The ground-state spin of Mn₁₂ as an icosahedron

All 12 sites are Mn³⁺ (s = 2). H = Σ J Sᵢ·Sⱼ over 30 bonds (model values, cm⁻¹):
J = 4 on the path 1–2–…–12, 1–3, 1–6, 1–10, 1–12, 2–4, 2–9, 2–10, 3–5, 3–6, 4–8, 4–9, 5–7, 5–8, 6–12, 7–11, 7–12, 8–11, 9–11, 10–12
Without diagonalizing, which total spin from 0 to 24 has the least energy E(S)? M is the total Sᶻ.

Bounds are rounded outwards (lower ones down, upper ones up). Differences and the percentage come from the printed bounds.

Lieb–Mattis fails on the loop 1–2–3–1, with its 3 antiferromagnetic bonds. A best collinear state turns 2, 3, 6, 7, 8, 10 down and frustrates 10 bonds, for an energy −480 + 2×160 = −160 and |M| = 0. A matrix-product state certifies E(0) ≤ −254.48. Any sector with a lower bound above that is out.

Split H − 20M into solvable pieces and their symmetry images, whose minima add up to a lower bound. S(A) sums the spins on the sites A. M′ is a piece's own M:
  S(1,2,3)² − 4M′ is least at spin 1: 2 − 4×1 = −2 [20 images]
Bonds in several pieces get their full J: 2×2 = 4 on 1–2 (and bonds equivalent by symmetry). The pieces' fields total 5×4 = 20 on every site. Subtract the squares' s(s+1) terms, 360. The sum is −20×2 − 360 = −400, so at M = S, E(S) ≥ −400 + 20S. That reaches −254.48 at S ≈ 7.28, and excludes S ≥ 8.

A moment bound minimizes ⟨H⟩ requiring only ⟨O†O⟩ ≥ 0 for spin polynomials O of a given degree (at degree 3, scalars and vectors on connected sites), and that S² acts as S(S+1) in the moments used. Optimality adds two facts about a sector's lowest state: ⟨[H, Sᵢ·Sⱼ×Sₖ]⟩ = 0, and ⟨[O, [H, O]]⟩ ≥ 0 for O = Σ c Sᵢ·Sⱼ. Certified bounds on E(S) (costs are for S = 0), with a dash where one wasn't run:
S | multiplets | degree 1 (3 moments, <0.1 s) ≥ | degree 2 (39, 0.1 s) ≥ | + optimality (39, 0.1 s) ≥ | + degree 3 (320, 2 s) ≥ | trial ≤
0 | 383,251 | −322.00 | −265.20 | −263.52 | −259.10 | −254.48
1 | 1,106,886 | −319.59 | −262.70 | −261.05 | −257.01 | −251.79
2 | 1,709,566 | −314.76 | −257.71 | −256.08 | −252.22 | –
3 | 2,134,286 | −307.53 | −250.23 | – | – | –
4 | 2,353,626 | −297.88 | −240.26 | – | – | –
5 | 2,371,666 | −285.82 | −227.79 | – | – | –
6 | 2,219,426 | −271.35 | −212.82 | – | – | –
7 | 1,945,581 | −254.46 | −195.37 | – | – | –
The spins not listed are already excluded.

Degree 1 removes S = 7; degree 2 removes S = 3 to 6; optimality removes none; degree 3 removes S = 2. E(0) is enclosed to 4.62 cm⁻¹ (1.8% of 254.48). The bounds don't decide between S = 0 and 1. The trial energy for S = 1 is 2.69 cm⁻¹ above that for 0, and E(1) is enclosed to 5.22.

Uncertified, symmetrized ⟨Sᵢ·Sⱼ⟩ at S = 0 in the last relaxation (trial state in brackets), for one bond of each symmetry class: −2.16 (−2.12) on 1–2.